Anticommutation bounds for Ising bonds with mixed axes in a field on a strip of 8 edge-sharing triangles

With Pauli matrices X, Y, Z on 10 sites, H is the sum of
XᵢXⱼ on i–j = 1–2, 2–3, 5–6, 8–9, 9–10
ZᵢZⱼ on i–j = 1–3, 2–4, 3–4, 3–5, 4–5, 4–6, 5–7, 6–7, 6–8, 7–8, 7–9, 8–10
−Zᵢ on every site
Bound its lowest eigenvalue E₀.

Bounds, including those on the stars' eigenvalues, are rounded outwards (lower ones down, upper ones up). Percentages come from the printed bounds.

The 27 terms alone give E₀ ≥ −27×1 = −27. If strings P anticommute in pairs, (Σ cP)² = Σ c². Split H into such groups, and add up their minima:
  X₁X₂ − Z₁ ≥ −√2
  X₂X₃ + Z₃Z₄ ≥ −√2
  X₅X₆ + Z₄Z₅ ≥ −√2
  X₈X₉ + Z₇Z₈ ≥ −√2
  X₉X₁₀ − Z₁₀ ≥ −√2
  the 17 terms left, one by one, ≥ −17
So E₀ ≥ −5×√2 − 17×1 ≥ −24.072.

Halving some terms between two groups does better:
  0.5X₁X₂ + Z₁Z₃ ≥ −√1.25
  0.5X₁X₂ + Z₂Z₄ ≥ −√1.25
  0.5X₂X₃ + Z₃Z₄ ≥ −√1.25
  0.5X₂X₃ − Z₃ ≥ −√1.25
  0.5X₅X₆ + Z₆Z₈ ≥ −√1.25
  0.5X₅X₆ − Z₅ ≥ −√1.25
  0.5X₈X₉ + Z₇Z₉ ≥ −√1.25
  0.5X₈X₉ − Z₉ ≥ −√1.25
  0.5X₉X₁₀ + Z₈Z₁₀ ≥ −√1.25
  0.5X₉X₁₀ − Z₁₀ ≥ −√1.25
  the 12 terms left, one by one, ≥ −12
So E₀ ≥ −10×√1.25 − 12×1 ≥ −23.181.

Or split H into stars, each with the field on a site and half of each of its bonds. Their lowest eigenvalues are at least −1.582 for {1,10}, −1.803 for {2,9}, −2.55 for {3,5,6,8} and −3 for {4,7}, so E₀ ≥ −22.97.

From above, take a stabilizer state with Z₁ = Z₂ = Z₅ = Z₆ = Z₉ = Z₁₀ = +1 and Z₁Z₃ = Z₂Z₄ = Z₅Z₇ = Z₆Z₈ = −1. Then Z₃Z₅ = Z₁Z₃·Z₁·Z₅ = −1, Z₄Z₅ = Z₂Z₄·Z₂·Z₅ = −1, Z₄Z₆ = Z₂Z₄·Z₂·Z₆ = −1, Z₆Z₇ = Z₅Z₇·Z₅·Z₆ = −1, Z₇Z₉ = Z₅Z₇·Z₅·Z₉ = −1, Z₈Z₁₀ = Z₆Z₈·Z₆·Z₁₀ = −1, Z₃Z₄ = Z₁Z₃·Z₂Z₄·Z₁·Z₂ = +1 (frustrated), Z₇Z₈ = Z₅Z₇·Z₆Z₈·Z₅·Z₆ = +1 (frustrated), Z₃ = Z₁Z₃·Z₁ = −1 (frustrated), Z₄ = Z₂Z₄·Z₂ = −1 (frustrated), Z₇ = Z₅Z₇·Z₅ = −1 (frustrated) and Z₈ = Z₆Z₈·Z₆ = −1 (frustrated). The other 5 terms average 0, as each anticommutes with one of these (X₁X₂ with Z₁, X₂X₃ with Z₂, X₅X₆ with Z₅, X₈X₉ with Z₉, X₉X₁₀ with Z₉). So E₀ ≤ −16×1 + 6×1 = −10.

Diagonalization certifies −11.40996 ≤ E₀ ≤ −11.40995. Relative to that upper bound, the groups are 103% off, the stars 101% and the stabilizer state 12%. A moment bound minimizes ⟨H⟩ requiring only ⟨O†O⟩ ≥ 0, for O in the span of 1 and:
  the 30 single Paulis (38 moments after symmetry): E₀ ≥ −15.296, 34% off
  the 27 terms, knowing only which anticommute (Lovász): E₀ ≥ −22.643, 98.4% off
  the terms, with their true products (140 moments): E₀ ≥ −11.665, 2.2% off
  + all strings on a site or bond (350 moments, 0.2 s): E₀ ≥ −11.4125, 0.022% off
  + products of touching terms (581 moments, 0.5 s): E₀ ≥ −11.40998, <0.001% off
  + products of any two terms (1949 moments, 13 s): E₀ ≥ −11.40996, <0.001% off

Uncertified means of each type of term:
term | Lovász | last relaxation | a ground state
XX | −0.253 | −0.508 | −0.508
ZZ | −0.970 | −0.591 | −0.591
Z | 0.974 | 0.178 | 0.178